Model of an ion on sidebands of two modes with a Kerr term: which of two sectors lies lower

A doublet (σz = ±1, σ₊ = σ₋† = |↑⟩⟨↓|) couples to untruncated oscillators a and b. In units of a's quantum,
H = a†a + b†b + 0.5σz + 0.05a†²a² + 0.4(a²σ₊ + a†²σ₋) + 0.4(b†σ₊ + bσ₋).
E₁ is the lowest energy among the states that H connects to |0,0,↑⟩ (no quanta in a, none in b), and E₂ the same for |0,1,↓⟩. Enclose E₂ − E₁.

Bounds are rounded outwards (lower ones down, upper ones up), and pivots are rounded down. Gaps come from the printed numbers.

First sector. bσ₋ annihilates |0,0,↑⟩, and a†²σ₋ and b†σ₊ alternately generate |0,0,↑⟩, |2,0,↓⟩, |2,1,↑⟩, |4,1,↓⟩, |4,2,↑⟩, …. In this chain d(n) = ⟨n|H|n⟩ and β(n) = ⟨n−1|H|n⟩², counting sites from 0.
|2j,j,↑⟩: d(2j) = 2j + j + 0.5 + 0.05(2j)(2j−1) = 0.2j² + 2.9j + 0.5, β(2j) = 0.16j.
|2j+2,j,↓⟩: d(2j+1) = (2j+2) + j − 0.5 + 0.05(2j+2)(2j+1) = 0.2j² + 3.3j + 1.6, β(2j+1) = 0.16(2j+2)(2j+1).
Thus d = 0.5, 1.6, 3.6, 5.1, 7.1, 9, 11, 13.3, … and β = 0, 0.32, 0.16, 1.92, 0.32, 4.8, 0.48, 8.96, ….

Second sector. a²σ₊ annihilates |0,1,↓⟩, and b†σ₊ and a†²σ₋ alternately generate |0,1,↓⟩, |0,2,↑⟩, |2,2,↓⟩, |2,3,↑⟩, |4,3,↓⟩, ….
|2j,j+1,↓⟩: d(2j) = 2j + (j+1) − 0.5 + 0.05(2j)(2j−1) = 0.2j² + 2.9j + 0.5, β(2j) = 0.16(2j)(2j−1).
|2j,j+2,↑⟩: d(2j+1) = 2j + (j+2) + 0.5 + 0.05(2j)(2j−1) = 0.2j² + 2.9j + 2.5, β(2j+1) = 0.16(j+2).
Thus d = 0.5, 2.5, 3.6, 5.6, 7.1, 9.1, 11, 13, … and β = 0, 0.32, 0.32, 0.48, 1.92, 0.64, 4.8, 0.8, ….

In the first sector, ψ = (20, −9, 1) has Σψ² = 482 and Σdψ² = 200 + 129.6 + 3.6 = 333.2, and the links subtract 2(180√0.32 + 9√0.16) ≥ 210.84, so ⟨H⟩ ≤ (333.2 − 210.84)/482 ≤ 0.254. For any weight q > 0, a link can lower the energy by at most qψ(n)² + (β/q)ψ(n−1)², by a completed square. So H ≥ diag R, with R(n) = d(n) − q(n) − β(n+1)/q(n+1) and q(0) = 0. In the second sector, q(2j) = 1.25(2j) and q(2j+1) = 1.25(j+2) give
R(2j) = 0.2j² + 2.9j + 0.5 − 1.25(2j) − 0.128 = 0.2j² + 0.4j + 0.372,
R(2j+1) = 0.2j² + 2.9j + 2.5 − 1.25(j+2) − 0.128(2j+1) = 0.2j² + 1.394j − 0.128.
Beyond site 3, R(n) ≥ R(4) = 1.972 ≥ x = 0.343, so there the pivots of H − x, eliminated inwards by p(n) = d(n) − x − β(n+1)/p(n+1), are at least q(n). From q(4) = 5, rounding down:
p(3): 5.257 − 1.92/5 → 4.873
p(2): 3.257 − 0.48/4.873 → 3.158
p(1): 2.157 − 0.32/3.158 → 2.055
p(0): 0.157 − 0.32/2.055 → 0.001
All are positive, so E₂ ≥ 0.343 > 0.254 ≥ E₁.

Conversely, for E₂, ψ = (20, −6, 1) has Σψ² = 437 and Σdψ² = 200 + 90 + 3.6 = 293.6, and the links subtract 2(120√0.32 + 6√0.32) ≥ 142.55, so ⟨H⟩ ≤ (293.6 − 142.55)/437 ≤ 0.346. For E₁, q(2j) = j and q(2j+1) = 2j+2 give
R(2j) = 0.2j² + 2.9j + 0.5 − j − 0.16(2j+1) = 0.2j² + 1.58j + 0.34,
R(2j+1) = 0.2j² + 3.3j + 1.6 − (2j+2) − 0.16 = 0.2j² + 1.3j − 0.56.
Beyond site 3, R(n) ≥ R(5) = 2.84 ≥ x = 0.251, and from q(4) = 2:
p(3): 4.849 − 0.32/2 → 4.689
p(2): 3.349 − 1.92/4.689 → 2.939
p(1): 1.349 − 0.16/2.939 → 1.294
p(0): 0.249 − 0.32/1.294 → 0.001
Hence 0.089 ≤ E₂ − E₁ ≤ 0.346 − 0.251 = 0.095.

With more digits, and the two gaps' sum relative to the splitting of about 0.0917:
last site kept | E₁ | E₂ | both gaps/splitting | decided | time
1 | [0.234, 0.262] | [0.3423, 0.3511] | 0.40 | yes | 5 ms
2 | [0.2523, 0.2536] | [0.34417, 0.34446] | 0.017 | yes | 7 ms
3 | [0.252517, 0.252558] | [0.344237, 0.344254] | 6.3e-4 | yes | 6 ms
4 | [0.2525446, 0.2525463] | [0.34424159, 0.34424184] | 2.1e-5 | yes | 7 ms
So 0.0916952 ≤ E₂ − E₁ ≤ 0.0916973 from the last row, against 0 without the coupling. The last row's upper states have ⟨a†a⟩ ≈ 0.327, ⟨b†b⟩ ≈ 0.00320 and ⟨σz⟩ ≈ 0.679, against ⟨a†a⟩ ≈ 0.00460, ⟨b†b⟩ ≈ 1.07 and ⟨σz⟩ ≈ −0.859 (uncertified).

With the couplings scaled by λ:
λ | E₂ − E₁
0.25 | [0.00795, 0.00796]
0.5 | [0.0294, 0.0295]
0.75 | [0.0591, 0.0592]
1 | [0.0916, 0.0917]
1.25 | [0.123, 0.124]
1.5 | [0.152, 0.153]
2 | [0.205, 0.206]